A few dressed operators in place of all of T1 and T2: 10 electrons in 8 orbitals of 1,2,4-triazole with its C1–H6 bond stretched to 1.75 Å

1,2,4-triazole (C₂H₃N₃, SMILES c1nc[nH]n1, with its heavy atoms numbered from the left), with its C1–H6 bond stretched from 1.07 to 1.75 Å. Bond lengths in Å: C1–N2, C3–N4 1.35; C1–N5 1.31. We keep 10 electrons in 8 localized RHF/6-31G* orbitals, and freeze the other 26. Filled in the mean field: 1 = σ(C1–N2), 2 = σ(C1–H6), 3 = sp(N2), 4 = π(C3–N4), 5 = π(C1–N5). Empty: 6 = π*(N2–C1–N5), 7 = σ*(C1–H6), 8 = σ*(C1–N2).

H = Σ h_pq E_pq + ½ Σ (pq|rs)(E_pq E_rs − δ_qr E_ps), where E_pq = a_p†a_q + b_p†b_q, and a and b annihilate up and down electrons. Our bounds are for this finite model, defined by these rounded integrals, with h_pq = h_qp, (pq|rs) = (qp|rs) = (rs|pq) and all others zero. Repulsion integrals under 12 were replaced by their mean field. All energies are in millihartree.
h11 = −4695, h22 = −3185, h33 = −3706, h44 = −3035, h55 = −3318, h66 = −3242, h77 = −2868, h88 = −3444, h12 = −95, h13 = −92, h17 = 84, h18 = 45, h23 = −60, h27 = −594, h28 = −113, h37 = 13, h38 = 155, h45 = −36, h46 = −101, h56 = 262, h78 = −89
(11|11) = 802, (11|22) = 349, (11|33) = 516, (11|44) = 266, (11|55) = 353, (11|66) = 443, (11|77) = 363, (11|88) = 709, (22|22) = 530, (22|33) = 238, (22|44) = 183, (22|55) = 300, (22|66) = 348, (22|77) = 523, (22|88) = 366, (33|33) = 741, (33|44) = 227, (33|55) = 241, (33|66) = 320, (33|77) = 244, (33|88) = 513, (44|44) = 557, (44|55) = 310, (44|66) = 298, (44|77) = 189, (44|88) = 260, (55|55) = 487, (55|66) = 453, (55|77) = 304, (55|88) = 365, (66|66) = 480, (66|77) = 353, (66|88) = 455, (77|77) = 554, (77|88) = 381, (88|88) = 687
(13|13) = 31, (16|16) = 18, (17|17) = 16, (18|18) = 163, (26|26) = 23, (27|27) = 167, (28|28) = 18, (36|36) = 13, (38|38) = 35, (45|45) = 18, (46|46) = 28, (56|56) = 121, (67|67) = 19, (68|68) = 27, (78|78) = 22
(11|17) = −35, (11|18) = −40, (11|23) = 14, (11|27) = 114, (11|28) = 37, (11|38) = −46, (11|45) = −22, (11|46) = 23, (11|56) = −88, (11|78) = 21, (22|12) = 14, (22|17) = 27, (22|18) = 64, (22|27) = 25, (22|37) = 14, (22|38) = −21, (22|45) = −13, (22|46) = 37, (22|56) = −70, (33|13) = 33, (33|17) = −28, (33|18) = −130, (33|27) = 48, (33|28) = 27, (33|37) = −40, (33|45) = −16, (33|56) = −41, (33|78) = 28, (44|13) = −14, (44|17) = −14, (44|27) = 39, (44|45) = 20, (44|46) = −62, (44|56) = 34, (55|13) = −16, (55|18) = 54, (55|27) = 84, (55|38) = −21, (55|45) = 29, (55|46) = 40, (55|56) = 56, (55|78) = −22, (66|18) = 50, (66|27) = 110, (66|38) = −25, (66|46) = 40, (77|17) = 25, (77|18) = 67, (77|37) = 16, (77|38) = −23, (77|45) = −13, (77|46) = 36, (77|56) = −70, (88|17) = −29, (88|18) = −27, (88|27) = 125, (88|28) = 25, (88|38) = −35, (88|45) = −20, (88|46) = 27, (88|56) = −87
(12|18) = 16, (12|27) = 18, (13|18) = −21, (13|38) = −20, (15|68) = −15, (16|68) = 14, (17|18) = 17, (18|27) = 38, (18|37) = 17, (18|38) = −12, (18|46) = 22, (18|56) = −27, (18|78) = −20, (25|26) = −14, (25|67) = −12, (26|67) = 20, (26|68) = 12, (27|46) = 15, (27|56) = −36, (28|78) = 18, (45|56) = 36, (58|68) = −14

Can we bound the energy E of the lowest singlet to within 0.7 with a few well-chosen sums of cubic operators? The variational 2-RDM (two-electron reduced density matrix) lower bound, or bootstrap, is a semidefinite program. Its unknowns are the one- and two-body moments (expectation values), and it minimizes ⟨H⟩ under conditions that the true state meets. The moments that it finds, the minimizer, need not be those of any state. They can be taken real, and averaged over spin rotations and the changes of orbitals' signs that leave H unchanged. We start with the sum rules ⟨N⟩ = 10, ⟨E_pq N⟩ = 10⟨E_pq⟩ and ⟨S²⟩ = 0, and with ⟨O†O⟩ ≥ 0 for every O that removes two electrons (the P condition), adds two (Q) or moves one (G). The three-index conditions T1 and T2 are large, so we impose them only on a few chosen operators, such as eigenvectors of their matrices at the current minimizer. Each can give a separate inequality, or a row of a small matrix, which covers their combinations too. At each step we try further conditions, shortlist them by their results, and from that list keep the cheapest that meets the target, or else the cheapest that gains at least two thirds as much as the best.

For orbital 1, say, α1 = a1†a1, β1 = b1†b1, α1′ = 1 − α1, n1 = E11, m1 = 2 − n1, S1 is its spin, and z1 and d1 project on zero and double occupation. A configuration lists the number of electrons in each orbital. The upper bound comes from a truncated configuration-interaction (CI) trial state, here multireference CISD (up to two electrons moved from 22222000, 20222020 or 22220200), at −21001.92. Its main configurations, with their weights rounded down, are 22222000 92.5%, 20222020 4.1%, 22220200 1.9%, 02222002 0.40%, 21221110 0.24%, 20220220 0.09%. We build several such states with the help of full CI, which is affordable here, and pick one with a small error. Full CI also guides the search, by showing how much is left to gain. Numbers are computed in floating point unless they are called proved. Proved bounds are rounded outwards. Unproved energies and gains can be off by 1 in their last digit, as we round them so that they add up. Working uses the printed numbers, an expectation value given without working uses the unrounded moments, and a 0 may be a small number rounded.

Step 1. P, Q and G give −21006.20, which leaves a gap of 4.28. We show a few of the moments, rounded, in units of 10⁻⁴. We mostly pick ones that differ a lot from the trial state's, or that a test below depends on.
moment | meaning | trial state | minimizer
m2n6 | holes in σ(C1–H6) times electrons in π*(N2–C1–N5) | 81 | 314
m2n7 | holes in σ(C1–H6) times electrons in σ*(C1–H6) | 1765 | 1874
m5n7 | holes in π(C1–N5) times electrons in σ*(C1–H6) | 68 | 290
n6n7 | electrons in π*(N2–C1–N5) times electrons in σ*(C1–H6) | 74 | 337
E65² | a pair from π(C1–N5) to π*(N2–C1–N5) | −2814 | −2941
E75² | a pair from π(C1–N5) to σ*(C1–H6) | 12 | 493
E62E75 | electrons from σ(C1–H6) to π*(N2–C1–N5) and from π(C1–N5) to σ*(C1–H6) | −202 | 167
Against the trial state, the minimizer changes the terms of H that move no electrons by +7.3. Among the others, it saves most on moving two electrons from σ(C1–H6) and π(C1–N5) to π*(N2–C1–N5) and σ*(C1–H6) (−1.7), then a pair from π(C1–N5) to π*(N2–C1–N5) (−1.5), then a pair from σ(C1–H6) to π*(N2–C1–N5) (−1.2).
With K = n6 + n7 + n8 electrons excited, ⟨K(K − 1)⟩/⟨K⟩ would be 1 for double excitations alone. It is 1.07 in the trial state and 1.58 in the minimizer, whose excitations come in larger bunches.

Erdahl's T1 condition is ⟨O†O + OO†⟩ ≥ 0 for any sum O of products of three annihilators. The three-body terms cancel. T2 is like T1, but for products of a creator followed by two annihilators.
We count one eigenvector for each spin multiplet, and mark the quartets with a star. T1's lowest eigenvalues are −63, −59, −56, −48, −39, −37, −34, −34, −28, −26. T2's lowest eigenvalues are −111, −102, −99, −98, −91, −91, −83, −80, −75, −70. The lowest eigenvector of T2 begins 0.42 b6†b6b5 + 0.39 a6†a6b5 + 0.38 a5†b2a2 + 0.22 a5†b5a5 + 0.19 a6†a7b2 + 0.19 b7†b8b5. These terms carry 59% of its weight, and on their own give ⟨O†O + OO†⟩ = 692, so the small terms are what makes it negative.

To find the numbered tests, we scan thousands of simple three-index inequalities at the minimizer, and pick a few that it breaks, favouring short ones with a large estimated gain.

(1) This tests the amplitude for moving a pair from π(C1–N5) to π*(N2–C1–N5) with the T1 operators u = a2a7b7, v = a2a6b6 and w = a2a5b5, writing (u,v) for ⟨u†v + vu†⟩.
(u,u) = ⟨α2α7β7 + α2′α7′β7′⟩ = ⟨½ m2 + d7 − ½ m2n7⟩ = ½(953) + 459 − ½(1874) = −1.5, which is already impossible
(v,v) = ⟨α2α6β6 + α2′α6′β6′⟩ = ⟨½ m2 + d6 − ½ m2n6⟩ = ½(953) + 257 − ½(314) = 576.5
(w,w) = ⟨α2α5β5 + α2′α5′β5′⟩ = ⟨1 − ½ m2 − m5 + z5 + ½ m2m5⟩ = 10000 − ½(953) − 515 + 231 + ½(267) = 9373
(u,v) = ⟨a7†b7†b6a6⟩ = ⟨½ E76²⟩ = ½(96) = 48
(u,w) = ⟨a7†b7†b5a5⟩ = ⟨½ E75²⟩ = ½(493) = 246.5
(v,w) = ⟨a6†b6†b5a5⟩ = ⟨½ E65²⟩ = ½(−2941) = −1470.5
For O = 19u − 4v − w, (O,O) = 361(−1.5) + 16(576.5) + 9373 − 152(48) − 38(246.5) + 8(−1470.5) = −10371.5, which is impossible. The trial state gives 5830.

T2′ extends T2 by letting each of its two squares add its own single annihilators, on any of the same orbitals, to O. Three sets in braces give the orbitals for each of O's three factors. Eigenvectors halfway to the trial state are taken at the mean of its moments and the minimizer's. Hastings's perturbative operators are [T, a_p] for empty p and [T†, a_p] for filled p, where T = ½ Σ (pi|qj) E_pi E_qj/(ε_i + ε_j − ε_p − ε_q), over filled i, j and empty p, q, has the double excitations of first-order perturbation theory, and ε is the diagonal of the Fock matrix.
A condition's cost is its number of Lagrange multipliers: one for an equation or inequality, and r(r + 1)/2 for each spin block with r rows, which makes 6304 for P, Q and G. Its gain is the rise in the bound when we add it and solve again.
To search for good orbitals for a type of condition, we estimate the gains of many choices, solve with up to three of the most promising, and list the best. Other candidates may just take the orbitals of a numbered test. In all we solve with 13 conditions, and list 12.
condition | cost | gain
lowest T1 eigenvector | 1 | 0.51
(1) with any coefficients | 6 | 0.27
8 lowest T1 eigenvectors as separate inequalities | 8 | 0.73
8 lowest T2 eigenvectors as separate inequalities | 8 | 0.74
16 lowest T2 eigenvectors as separate inequalities | 16 | 0.93
8 lowest T1 eigenvectors as one matrix | 36 | 0.88
8 lowest T1 eigenvectors halfway to the trial state as one matrix | 36 | 1.33
8 lowest T2 eigenvectors as one matrix | 36 | 0.79
8 lowest T2 eigenvectors halfway to the trial state as one matrix | 36 | 1.15
T2 on {6}†{2,5}{2,6,7} | 81 | 0.38
T2′ on the commutators [H, a_p] | 300 | 0.00
T2′ on the perturbative operators | 300 | 0.06
We keep the 16 lowest T2 eigenvectors as separate inequalities, and the gap falls to 3.35.

Step 2.
moment | meaning | trial state | minimizer
m1m5 | holes in σ(C1–N2) times holes in π(C1–N5) | 10 | 76
m1n6 | holes in σ(C1–N2) times electrons in π*(N2–C1–N5) | 17 | 101
m2n7 | holes in σ(C1–H6) times electrons in σ*(C1–H6) | 1765 | 1842
E76² | a pair from π*(N2–C1–N5) to σ*(C1–H6) | 55 | 121
E72E65 | electrons from σ(C1–H6) to σ*(C1–H6) and from π(C1–N5) to π*(N2–C1–N5) | 938 | 1089
⟨K(K − 1)⟩/⟨K⟩ is 1.25, against 1.07 in the trial state.

T1's lowest eigenvalues are −27, −23, −21, −21, −20, −18, −17, −16, −15, −14. T2's lowest eigenvalues are −40, −37, −36, −34, −34, −32, −32, −30, −30, −28. The lowest eigenvector of T2 begins 0.46 a6†a6b5 + 0.38 b6†b6b5 + 0.29 a5†b2a2 + 0.23 a6†a7b2 + 0.22 b2†b5b2. These terms carry 54% of its weight, and on their own give ⟨O†O + OO†⟩ = 589.

(2) This tests the amplitude for moving a pair from π*(N2–C1–N5) to σ*(C1–H6) with the T1 operators u = a2a7b7, v = a2a6b6 and w = a2a8b8.
(u,u) = ⟨α2α7β7 + α2′α7′β7′⟩ = ⟨½ m2 + d7 − ½ m2n7⟩ = ½(940) + 451 − ½(1842) = 0
(v,v) = ⟨α2α6β6 + α2′α6′β6′⟩ = ⟨½ m2 + d6 − ½ m2n6⟩ = ½(940) + 239 − ½(113) = 652.5
(w,w) = ⟨α2α8β8 + α2′α8′β8′⟩ = ⟨½ m2 + d8 − ½ m2n8⟩ = ½(940) + 57 − ½(50) = 502
(u,v) = ⟨a7†b7†b6a6⟩ = ⟨½ E76²⟩ = ½(121) = 60.5
(u,w) = ⟨a8†b8†b7a7⟩ = ⟨½ E87²⟩ = ½(92) = 46
(v,w) = ⟨a8†b8†b6a6⟩ = ⟨½ E86²⟩ = ½(22) = 11
For O = 14u − v − w, (O,O) = 196(0) + 652.5 + 502 − 28(60.5) − 28(46) + 2(11) = −1805.5, which is impossible. The trial state gives 1044.

Braces limit O to some orbitals.
We solve with 11 conditions, and list 10.
condition | cost | gain
lowest T1 eigenvector | 1 | 0.15
(2) with any coefficients | 6 | 0.08
8 lowest T1 eigenvectors as separate inequalities | 8 | 0.34
8 lowest T2 eigenvectors as separate inequalities | 8 | 0.40
16 lowest T1 eigenvectors as separate inequalities | 16 | 0.46
8 lowest T1 eigenvectors as one matrix | 36 | 0.47
8 lowest T2 eigenvectors as one matrix | 36 | 0.47
16 lowest T2 eigenvectors as one matrix | 121 | 0.72
T1 on {1,2,7,8} | 220 | 0.26
8 lowest T2 eigenvectors in one matrix with those kept | 256 | 0.68
We keep the 16 lowest T2 eigenvectors as one matrix, and the gap falls to 2.63.

Step 3.
moment | meaning | trial state | minimizer
m2n7 | holes in σ(C1–H6) times electrons in σ*(C1–H6) | 1765 | 1821
n6n8 | electrons in π*(N2–C1–N5) times electrons in σ*(C1–N2) | 14 | 53
n7n8 | electrons in σ*(C1–H6) times electrons in σ*(C1–N2) | 23 | 58
E52E76 | electrons from σ(C1–H6) to π(C1–N5) and from π*(N2–C1–N5) to σ*(C1–H6) | 259 | 323
E72E65 | electrons from σ(C1–H6) to σ*(C1–H6) and from π(C1–N5) to π*(N2–C1–N5) | 938 | 1052

T1's lowest eigenvalues are −20, −18, −18, −18, −15, −11, −9.9, −9.5, −7.8, −6.6. T2's lowest eigenvalues are −33, −33, −30, −30, −27, −23, −22, −22, −21, −20*. The lowest eigenvector of T2 begins 0.29 a7†b7a2 + 0.29 a7†a6b5 + 0.29 a5†b5a2 + 0.23 a6†a7b6 + 0.20 b1†b7b2. These terms carry 35% of its weight, and on their own give ⟨O†O + OO†⟩ = 8.

(3) This tests the amplitude for moving two electrons from σ(C1–H6) and π*(N2–C1–N5) to π(C1–N5) and σ*(C1–H6) with the T2 operators u = E52a7, v = E67a2 and w = E67a7.
(u,u) = ⟨m2 − ½ m2m5 − ½ m2n7 + ½ m5n7 − 2 S2·S5⟩ = 932 − ½(80) − ½(1821) + ½(71) − 2(−4) = 25
(v,v) = ⟨n7 + ½ m2n6 − ½ m2n7 − ½ n6n7 − 2 S6·S7⟩ = 947 + ½(100) − ½(1821) − ½(87) − 2(−3) = 49
(w,w) = ⟨½ n6 + d7 − ½ n6n7⟩ = ½(507) + 447 − ½(87) = 657
(u,v) = ⟨−½ E62E25 − ½ E75E67⟩ = −½(−4) − ½(8) = −2
(u,w) = ⟨½ E52E76⟩ = ½(323) = 161.5
(v,w) = ⟨½ E72n7 − ½ E72n6 − ½ E62E76⟩ = ½(58) − ½(−75) − ½(26) = 53.5
For O = 4u + v − w, (O,O) = 16(25) + 49 + 657 + 8(−2) − 8(161.5) − 2(53.5) = −309, which is impossible. The trial state gives 219.

We solve with 12 conditions, and list 11.
condition | cost | gain
lowest T1 eigenvector | 1 | 0.14
(3) with any coefficients | 6 | 0.05
8 lowest T1 eigenvectors as separate inequalities | 8 | 0.29
8 lowest T2 eigenvectors as separate inequalities | 8 | 0.37
8 lowest T1 eigenvectors as one matrix | 36 | 0.37
8 lowest T2 eigenvectors as one matrix | 36 | 0.45
T2 on {4,5,6}†{2,7}{2,7} | 84 | 0.07
16 lowest T2 eigenvectors as one matrix | 97 | 0.53
16 lowest T1 eigenvectors as one matrix | 108 | 0.56
T2′ on the perturbative operators | 300 | 0.05
8 lowest T2 eigenvectors in one matrix with those kept | 709 | 0.67
We keep the 8 lowest T2 eigenvectors as one matrix, and the gap falls to 2.18.

Step 4. The unit is now 10⁻⁵.
moment | meaning | trial state | minimizer
m1n8 | holes in σ(C1–N2) times electrons in σ*(C1–N2) | 2013 | 2259
m3n8 | holes in sp(N2) times electrons in σ*(C1–N2) | 179 | 295
n6n8 | electrons in π*(N2–C1–N5) times electrons in σ*(C1–N2) | 143 | 566
S1·S6 | spin correlation of σ(C1–N2) and π*(N2–C1–N5) | 8 | 65
E65² | a pair from π(C1–N5) to π*(N2–C1–N5) | −28135 | −28785
Against the trial state, the minimizer changes the terms of H that move no electrons by +4.06. Among the others, it saves most on moving a pair from π(C1–N5) to π*(N2–C1–N5) (−0.79), then two electrons from σ(C1–H6) and π(C1–N5) to π*(N2–C1–N5) and σ*(C1–H6) (−0.77), then a pair from σ(C1–N2) to σ*(C1–N2) (−0.55).

T1's lowest eigenvalues are −127, −88, −85, −81, −71, −66, −61, −58, −49, −46. T2's lowest eigenvalues are −183, −182, −152, −151, −139, −134*, −128, −121, −118, −114.

(4) This tests the amplitude for moving two electrons from σ(C1–H6) and σ*(C1–H6) to σ(C1–N2) and σ*(C1–N2) with the T1 operators u = a1a3a8 and v = a2a3a7.
(u,u) = ⟨α1α3α8 + α1′α3′α8′⟩ = ⟨½ n8 + ¼ m1m3 − ¼ m1n8 − ¼ m3n8 + ⅓ S1·S3 + ⅓ S1·S8 + ⅓ S3·S8⟩ = ½(1307) + ¼(106) − ¼(2259) − ¼(295) + ⅓(−15) + ⅓(−145) + ⅓(−1) ≈ −12.2, which is already impossible
(v,v) = ⟨α2α3α7 + α2′α3′α7′⟩ = ⟨½ n7 + ¼ m2m3 − ¼ m2n7 − ¼ m3n7 + ⅓ S2·S3 + ⅓ S2·S7 + ⅓ S3·S7⟩ = ½(9409) + ¼(101) − ¼(18028) − ¼(148) + ⅓(8) + ⅓(−315) + ⅓(−52) ≈ 66
(u,v) = ⟨a1†a8†a7a2⟩ = ⟨⅙ E12E87 − ⅙ E82E17⟩ = ⅙(−39) − ⅙(−155) ≈ 19.3
For O = 4u − v, (O,O) = 16(−12.2) + 66 − 8(19.3) ≈ −284, which is impossible. The trial state gives 101. Mixing in 284/385 ≈ 74% of the trial state would repair it, so alone it can close at most that much of the gap.

We solve with 11 conditions, and list 10.
condition | cost | gain
lowest T1 eigenvector | 1 | 0.06
(4) alone | 1 | 0.04
8 lowest T1 eigenvectors as separate inequalities | 8 | 0.22
8 lowest T2 eigenvectors as separate inequalities | 8 | 0.13
16 lowest T2 eigenvectors as separate inequalities | 16 | 0.20
8 lowest T2 eigenvectors as one matrix | 29 | 0.16
8 lowest T1 eigenvectors as one matrix | 36 | 0.29
16 lowest T1 eigenvectors as one matrix | 108 | 0.34
T2 on {3,6}†{1,3}{7,8} | 172 | 0.03
8 lowest T2 eigenvectors in one matrix with those kept | 1000 | 0.44
We keep the 16 lowest T1 eigenvectors as one matrix, and the gap falls to 1.84.

Step 5. The unit is now 10⁻⁴.
moment | meaning | trial state | minimizer
n6 | electrons in π*(N2–C1–N5) | 475 | 497
m1n8 | holes in σ(C1–N2) times electrons in σ*(C1–N2) | 201 | 219
m2m5 | holes in σ(C1–H6) times holes in π(C1–N5) | 67 | 42
m3n8 | holes in sp(N2) times electrons in σ*(C1–N2) | 18 | 26
E72E65 | electrons from σ(C1–H6) to σ*(C1–H6) and from π(C1–N5) to π*(N2–C1–N5) | 938 | 1038

T1's lowest eigenvalues are −7.0, −5.2, −4.4, −4.3, −4.1, −3.4, −2.9, −2.9, −2.4, −2.3. T2's lowest eigenvalues are −14, −13, −12, −11, −9.5, −9.0, −8.1, −7.7*, −7.5, −7.4. The lowest eigenvector of T2 begins 0.50 b6†b6b5 + 0.40 a6†b6a6 + 0.32 a6†a6b5 + 0.24 b2†b7b5 − 0.21 a5†b6a5. These terms carry 61% of its weight, and on their own give ⟨O†O + OO†⟩ = 710.

(5) This tests the amplitude for moving an electron from σ*(C1–H6) to σ*(C1–N2) with the T1 operators u = a1a3a8, v = a1a3a7 and w = a2a3a8.
(u,u) = ⟨α1α3α8 + α1′α3′α8′⟩ = ⟨½ n8 + ¼ m1m3 − ¼ m1n8 − ¼ m3n8 + ⅓ S1·S3 + ⅓ S1·S8 + ⅓ S3·S8⟩ = ½(130) + ¼(7) − ¼(219) − ¼(26) + ⅓(−2) + ⅓(−16) + ⅓(0) = −0.5, which is already impossible
(v,v) = ⟨α1α3α7 + α1′α3′α7′⟩ = ⟨½ n7 + ¼ m1m3 − ¼ m1n7 − ¼ m3n7 + ⅓ S1·S3 + ⅓ S1·S7 + ⅓ S3·S7⟩ = ½(937) + ¼(7) − ¼(49) − ¼(14) + ⅓(−2) + ⅓(−1) + ⅓(−4) ≈ 452
(w,w) = ⟨α2α3α8 + α2′α3′α8′⟩ = ⟨½ n8 + ¼ m2m3 − ¼ m2n8 − ¼ m3n8 + ⅓ S2·S3 + ⅓ S2·S8 + ⅓ S3·S8⟩ = ½(130) + ¼(9) − ¼(29) − ¼(26) + ⅓(0) + ⅓(−1) + ⅓(0) ≈ 53
(u,v) = ⟨a8†a7 − a8†a7α1′ − a8†a7α3′⟩ = ⟨½ E87 − ⅙ E87m1 − ⅙ E87m3 − ⅙ E81E17 − ⅙ E83E37⟩ = ½(42) − ⅙(25) − ⅙(−1) − ⅙(8) − ⅙(−4) ≈ 16.3
(u,w) = ⟨−a2†a1α3′ + a2†a1α8⟩ = ⟨−⅙ E21m3 + ⅙ E21n8 − ⅙ E23E31 − ⅙ E81E28⟩ = −⅙(1) + ⅙(5) − ⅙(1) − ⅙(−4) ≈ 1.2
(v,w) = ⟨a2†a8†a7a1⟩ = ⟨⅙ E21E87 − ⅙ E81E27⟩ = ⅙(−47) − ⅙(172) = −36.5
For O = 20u − v − w, (O,O) = 400(−0.5) + 452 + 53 − 40(16.3) − 40(1.2) + 2(−36.5) = −468, which is impossible. The trial state gives 207. So alone it can close at most 468/675 ≈ 69% of the gap.

condition | cost | gain
lowest T2 eigenvector | 1 | 0.05
(5) alone | 1 | 0.03
8 lowest T1 eigenvectors as separate inequalities | 8 | 0.11
8 lowest T2 eigenvectors as separate inequalities | 8 | 0.12
8 lowest T2 eigenvectors as one matrix | 29 | 0.13
8 lowest T1 eigenvectors as one matrix | 36 | 0.14
8 lowest T1 eigenvectors halfway to the trial state as one matrix | 36 | 0.22
8 lowest T1 eigenvectors in one matrix with those kept | 256 | 0.22
8 lowest T2 eigenvectors in one matrix with those kept | 1000 | 0.26
We keep the 8 lowest T1 eigenvectors halfway to the trial state as one matrix, and the gap falls to 1.62.

Step 6. The unit is now 10⁻⁵.
moment | meaning | trial state | minimizer
d6 | π*(N2–C1–N5) doubly occupied | 2150 | 2259
n6 | electrons in π*(N2–C1–N5) | 4748 | 4986
m2m5 | holes in σ(C1–H6) times holes in π(C1–N5) | 674 | 411
S5·S6 | spin correlation of π(C1–N5) and π*(N2–C1–N5) | −247 | −279
E72E65 | electrons from σ(C1–H6) to σ*(C1–H6) and from π(C1–N5) to π*(N2–C1–N5) | 9382 | 10477

T1's lowest eigenvalues are −36, −32, −30, −26, −24, −24, −23, −22, −16, −15*. T2's lowest eigenvalues are −138, −133, −93, −82, −76, −72, −69, −64, −60, −59. The lowest eigenvector of T2 begins 0.45 b6†b6b5 + 0.31 a6†a6b5 + 0.31 a5†b5a5 − 0.28 a5†b6a5 + 0.27 a6†b6a6. These terms carry 55% of its weight, and on their own give ⟨O†O + OO†⟩ = 19022.

(6) This tests the amplitude for moving two electrons from σ(C1–H6) and π*(N2–C1–N5) to π(C1–N5) and σ*(C1–H6) with the T2 operators u = b6†a5a6, v = b4†a4a5 and w = b7†a2a6.
(u,u) = ⟨α5α6β6′ + α5′α6′β6⟩ = ⟨½ n6 − d6 + ⅔ S5·S6⟩ = ½(4986) − 2259 + ⅔(−279) = 48
(v,v) = ⟨α4β4′α5 + α4′β4α5′⟩ = ⟨½ m4 − z4 + ⅔ S4·S5⟩ = ½(251) − 44 + ⅔(−44) ≈ 52
(w,w) = ⟨α2α6β7′ + α2′α6′β7⟩ = ⟨½ n6 − ¼ m2n6 + ¼ m2n7 − ¼ n6n7 + ⅓ S2·S6 + ⅓ S2·S7 + ⅓ S6·S7⟩ = ½(4986) − ¼(681) + ¼(17901) − ¼(598) + ⅓(71) + ⅓(−317) + ⅓(−83) ≈ 6539
(u,v) = ⟨a4†b6†b4a6⟩ = ⟨−⅔ S4·S6⟩ = −⅔(−75) = 50
(u,w) = ⟨−a5†b7†b6a2⟩ = ⟨−⅓ E52E76 − ⅙ E72E56⟩ = −⅓(2848) − ⅙(−3741) ≈ −326
(v,w) = 0
For O = 19u − 16v + w, (O,O) = 361(48) + 256(52) + 6539 − 608(50) + 38(−326) − 32(0) = −5609, which is impossible. The trial state gives 1419. So alone it can close at most 5609/7028 ≈ 80% of the gap.

We solve with 11 conditions, and list 10.
condition | cost | gain
lowest T1 eigenvector | 1 | 0.01
(6) alone | 1 | 0.01
8 lowest T1 eigenvectors as separate inequalities | 8 | 0.04
8 lowest T2 eigenvectors as separate inequalities | 8 | 0.11
8 lowest T1 eigenvectors as one matrix | 36 | 0.06
8 lowest T2 eigenvectors as one matrix | 36 | 0.14
T2 on {3}†{1,3}{7,8} | 46 | 0.00
16 lowest T2 eigenvectors as one matrix | 136 | 0.21
8 lowest T1 eigenvectors in one matrix with those kept | 468 | 0.16
8 lowest T2 eigenvectors in one matrix with those kept | 1041 | 0.26
We keep the 16 lowest T2 eigenvectors as one matrix, and the gap falls to 1.41.

We stop here, at our limit of six steps.

These six additions cost 453, and fall short of the target. Leaving out each addition in turn would lose 0.00, 0.14, 0.12, 0.24, 0.29 and 0.21. For comparison, P, Q and G would leave 1.43 with all of T1 at a cost of 15792, or 0.37 with all of T2′ at a cost of 164856.

For the conditions that we kept, the Lagrange multipliers write H as a constant plus terms with nonnegative expectation values (a sum-of-squares certificate, too long to print). Rounding them and the trial state, checking in exact arithmetic and rounding the result outwards proves −21003.34 ≤ E ≤ −21001.92.
Evaluating the certificate in the trial state shows where the remaining gap is, rounded so as to add up: 0.04 in P, 0.15 in Q, 0.58 in G, 0.10 in step 2's addition, 0.08 in step 3's addition, 0.17 in step 4's addition, 0.08 in step 5's addition and 0.21 in step 6's addition. The other condition has under 0.01. Full CI gives −21002.15, so 0.23 of the gap is the trial state's own error.